Sturmian bounds for H₆⁵⁺ as a flat double fork

Nucleus 1 (charge 1) is at (0,0,1.2); nucleus 2 (charge 1) is at (0,0,−1.2); nuclei 3,4 (charge 1) are at height z = 4.8, 1.5 from the z axis, at azimuths 0° and 180°; nuclei 5,6 (charge 1) are at height z = −4.8, 1.5 from the z axis, at azimuths 0° and 180°. They are held fixed. An electron in ℝ³, at distances r₁, …, r₆ from them, has H = −½Δ − 1/r₁ − … − 1/r₆ in atomic units. We enclose its ground energy E.

Bounds are rounded outwards (lower ones down, upper ones up), and the ratios Mv/v up for E's lower bound and down for its upper one. Gaps and percentages of −E come from the printed bounds.

The point group D₂h makes the sites within {1,2} and {3–6} equivalent. The table gives the distances Rᵢⱼ, the potential of the other charges Zⱼ, and ⟨H⟩ (rounded up) in each nucleus's own 1s orbital. Distances, overlaps and matrices are shown rounded, but used unrounded.
site | to 1 | to 2 | to 3 | to 4 | to 5 | to 6 | Σ Zⱼ/Rᵢⱼ | 1s energy
1 | 0 | 2.4 | 3.9 | 3.9 | 6.18 | 6.18 | 1.25 | −1.74
3 | 3.9 | 6.18 | 0 | 3 | 9.6 | 10.1 | 0.955 | −1.45
Site 1 gives E ≤ −1.74, and merging all 6 units of charge gives E ≥ −18.

In the inner product of −½Δ + k²/2, k/rᵢ = Σₙ Pᵢₙ/n, where Pᵢₙ projects on the n² Sturmians of shell n about site i (hydrogen orbitals, all with exponent k). So H ≥ −k²/2 exactly when K = Σ ZᵢPᵢₙ/n is at most k (Birman–Schwinger). Past shell N, replacing 1/n by 1/(N+1) raises K and gives a lower bound on E, while replacing it by 0 gives an upper bound. As Σₙ Pᵢₙ = 1, either leaves a finite matrix.

For N = 1, K ≤ 3 + ½Σ ZᵢPᵢ₁, and that sum's nonzero eigenvalues are those of Mᵢⱼ = S(Rᵢⱼ)Zⱼ, with the overlap S(R) = (1+kR)e^(−kR). For a positive v, the top one lies between the least and greatest (Mv)ᵢ/vᵢ (Collatz–Wielandt). At k = 3.55, S(2.4) = 0.0019 and the rest are under 0.0005. With v = 1 the greatest ratio is 1.002. So K ≤ 3 + 1.002/2 ≤ 3.55, and E ≥ −6.30125.
For the upper bound, K ≥ Σ ZᵢPᵢ₁. At k = 1.22, S(2.4) = 0.210, S(3) = 0.120, S(3.9) = 0.049, S(6.18) = 0.0045 and the rest are under 0.0005. Here are M, with its columns summed over equivalent sites, and a v:
M | 1,2 | 3–6 | v | Mv/v
1 | 1.210 | 0.108 | 2 | 1.264
3 | 0.054 | 1.120 | 1 | 1.227
So K reaches 1.227 ≥ 1.22, and E ≤ −0.7442.

More shells, with k tuned, give these bounds in interval arithmetic. Only functions invariant under D₂h are needed, as the ground state is positive.
N | functions | tail 6/(N+1) | lower | upper | gap/(−E) | time
1 | 2 | 3 | −6.13 | −0.77 | 293% | 20 ms
2 | 7 | 2 | −3.59 | −0.96 | 144% | 20 ms
3 | 17 | 3/2 | −2.63 | −1.18 | 79% | 20 ms
4 | 33 | 6/5 | −2.20 | −1.35 | 46% | 30 ms
6 | 90 | 6/7 | −1.93 | −1.64 | 16% | 40 ms
8 | 190 | 2/3 | −1.867 | −1.780 | 4.7% | 80 ms
12 | 567 | 6/13 | −1.845 | −1.821 | 1.3% | 0.4 s
16 | 1260 | 6/17 | −1.8396 | −1.8298 | 0.54% | 2.2 s
18 | 1755 | 6/19 | −1.8386 | −1.8316 | 0.38% | 5.3 s
From N = 12 to 18 the gap falls like N^−3.0. The upper bound passes site 1's −1.74 by N = 8. An uncertified Ritz calculation in 294 Gaussians gives −1.8359.

A cut only misprices the weight beyond it. Here, uncertified, are the N = 18 trial state's weights ⟨Pᵢₙ⟩ in percent, the Gaussians' ⟨1/rᵢ⟩ = −∂E/∂Zᵢ, and the same derivative of the N = 2 lower bound.
site | n=1 | 2 | 3 | 4 | 5 | 6 | 7 | 8 | n>8 | ⟨1/rᵢ⟩ | at N=2
1 | 39.1 | 25.4 | 18.4 | 10.7 | 3.3 | 0.9 | 0.6 | 0.4 | 1.2 | 0.762 | 1.76
3 | 0.3 | 0.8 | 3.2 | 10.0 | 19.7 | 23.3 | 17.0 | 9.6 | 16.1 | 0.210 | 0.875
So ⟨−½Δ⟩ ≈ −1.836 + 2×0.762 + 4×0.210 ≈ 0.53. Cutting only some sites from 12 shells to 2 drops the lower bound from −1.845 to −3.218 for {3–6} (75% of −E) and −2.069 for {1,2} (12%).

Taking one nucleus away, with the others fixed, releases its repulsion less the rise in E:
removed | N | new E | repulsion lost | net energy released
1 | 12 | [−1.436, −1.403] | [1.2528, 1.2529] | [0.817, 0.858]
3 | 10 | [−1.652, −1.623] | [0.9550, 0.9551] | [0.739, 0.776]
Losing nucleus 1 provably releases most among these.